Density-matrix conditions for the anion of heptafulvene in the extended Hubbard model

The neutral parent is C₈H₈, with the SMILES C=C1C=CC=CC=C1. Its eight carbons, numbered in that order, have one π orbital each, and the eight bonds are 1–2–…–8 and 2–8. The Hamiltonian is H = −t Σ hᵢⱼ + U Σ nᵢ↑nᵢ↓ + V Σ (nᵢ − 1)(nⱼ − 1), where hᵢⱼ = Σσ (c†ᵢσ cⱼσ + h.c.) hops along a bond. Here t = 1, U = 4 and V = 1 on the bonds, so energies are in units of t.

We bound E₀, the lowest energy of this finite lattice model with nine π electrons and any spin, by minimizing ⟨H⟩ under conditions that every two-electron density matrix obeys. The dual solutions are verified in interval arithmetic.

Bounds are rounded outwards (lower ones down, upper ones up). Gaps, gains and their percentages come from the printed numbers.

The Hückel levels are −2.091, −1.443, −1.247, −0.216, 0.445, 0.776, 1.802 and 1.974, so nine free electrons leave an open shell, with one in the orbital at 0.445. The best determinant found gives E₀ ≤ −1.482 and a Lanczos vector of spin 1/2 over 3920 determinants gives E₀ ≤ −2.300, a correlation energy of 0.818.

Averaged over spin rotations and the symmetry (3↔8, 4↔7, 5↔6), the one- and two-electron density matrices have 583 distinct entries, which fix ⟨H⟩ and are tied by ⟨Σnᵢ⟩ = 9 and ⟨c†c(Σnᵢ − 9)⟩ = 0. Condition D asks for ⟨A†A⟩ ≥ 0 for every combination A of products cc, which gives blocks of 36 singlet and 28 triplet pairs. Alone, it lets all 36 electron pairs take the ground state of two electrons with the one-body terms divided by 8, after the products of charges are expanded. That energy is at least −0.9908 for a singlet and −0.9755 for a triplet, so E₀ ≥ 8 + 36×(−0.9908) = −27.6688. This puts 5.49 electrons in one orbital.

Q does the same for c†c†, and G for c†c less a constant, with 64 charge and 64 spin operators. T1 and T2 ask for ⟨A†A + AA†⟩ ≥ 0 with A made of ccc or of c†cc, in which three-electron terms cancel; T2 has 512 spin-½ and 224 spin-3/2 operators. Symmetry splits the blocks further.

conditions | largest block | seconds | E₀ ≥ | gap/correlation energy
DQ | 21 | 0.6 | −4.826 | 309%
DG | 34 | 1.5 | −3.117 | 100%
DQG | 34 | 1.6 | −2.781 | 59%
DQG + T1 | 85 | 5.0 | −2.539 | 29%
DQG + T2 terms within a bond | 34 | 1.9 | −2.781 | 59%
DQG + T2 terms on any two atoms | 92 | 2.9 | −2.685 | 47%
DQG + T1 + T2 | 260 | 39 | −2.462 | 20%
DQG at Sᶻ = ½, without the spin average | 67 | 17 | −2.689 | 48%

The optima found violate the missing conditions by these lowest eigenvalues, for A with a unit vector of coefficients over distinct products of spin orbitals.

optimum | Q (singlet, triplet) | G (charge, spin) | T1 (spin ½, 3/2) | T2 (spin ½, 3/2)
D | −3.2, −3.2 | −14, −19 | −3.5, −3.5 | −19, −19
DQ | imposed | −0.78, −0.15 | −0.41, −0.24 | −0.88, −0.30
DG | −0.093, −0.037 | imposed | −0.095, −0.052 | −0.12, −0.066
DQG | imposed | imposed | −0.040, −0.024 | −0.058, −0.040
DQG + T1 | imposed | imposed | imposed | −0.014, −0.014

A most violated T2 operator at the DQG optimum has 2%, 51% and 47% of its weight on one, two and three atoms. Of the 0.319 that T1 and T2 gain together, T1 alone brings 76% and T2 within bonds 0%. Taking one block out of DQG lowers its unrounded bound by 1.977 for G's charge block, 0.264 for Q's singlets, 0.236 for G's spin block, 0.062 for D's singlets, 0.023 for Q's triplets and 0.001 for D's triplets. Some of the uncertified optimal moments compare with the symmetry-averaged trial state's as follows.

moment | DQ | DQG | all five | trial state
⟨n₁⟩ | 1.205 | 1.147 | 1.154 | 1.154
⟨n₂⟩ | 1.045 | 1.071 | 1.058 | 1.040
⟨n₃⟩ | 1.149 | 1.152 | 1.156 | 1.163
⟨n₄⟩ | 1.106 | 1.105 | 1.096 | 1.087
⟨n₅⟩ | 1.120 | 1.134 | 1.141 | 1.153
⟨n₁↑n₁↓⟩ | 0.216 | 0.184 | 0.197 | 0.205
⟨n₂↑n₂↓⟩ | 0.139 | 0.194 | 0.198 | 0.191
⟨n₃↑n₃↓⟩ | 0.190 | 0.205 | 0.226 | 0.235
⟨n₄↑n₄↓⟩ | 0.165 | 0.193 | 0.204 | 0.207
⟨n₅↑n₅↓⟩ | 0.173 | 0.203 | 0.229 | 0.247
⟨h₁₂⟩ | 0.807 | 1.239 | 1.254 | 1.338
⟨h₂₃⟩ | 0.767 | 0.822 | 0.818 | 0.779
⟨h₃₄⟩ | 0.870 | 1.085 | 1.121 | 1.151
⟨h₄₅⟩ | 0.871 | 1.064 | 1.090 | 1.135
⟨h₅₆⟩ | 0.872 | 0.991 | 1.016 | 1.012
⟨S₁·S₂⟩ | −0.196 | −0.355 | −0.347 | −0.369
⟨S₂·S₃⟩ | −0.184 | −0.157 | −0.129 | −0.107
⟨S₃·S₄⟩ | −0.227 | −0.273 | −0.260 | −0.251
⟨S₄·S₅⟩ | −0.234 | −0.266 | −0.237 | −0.230
natural occupation 4 | 1.494 | 1.700 | 1.733 | 1.795
natural occupation 5 | 1.022 | 1.003 | 1.006 | 1.010
natural occupation 6 | 0.680 | 0.363 | 0.339 | 0.230

As the electron number N varies, the first three rungs give these lower bounds.

N | best determinant | trial spin | E₀ ≤ | DQ | DG | DQG | last gap/correlation energy
6 | −6.094 | 0 | −7.042 | −8.520 | −7.325 | −7.285 | 26%
7 | −5.666 | 1/2 | −6.569 | −8.838 | −7.022 | −6.974 | 45%
8 | −4.272 | 0 | −5.293 | −8.180 | −5.640 | −5.574 | 28%
9 | −1.482 | 1/2 | −2.300 | −4.826 | −3.117 | −2.781 | 59%
10 | 2.107 | 0 | 1.326 | −0.470 | 0.315 | 0.943 | 49%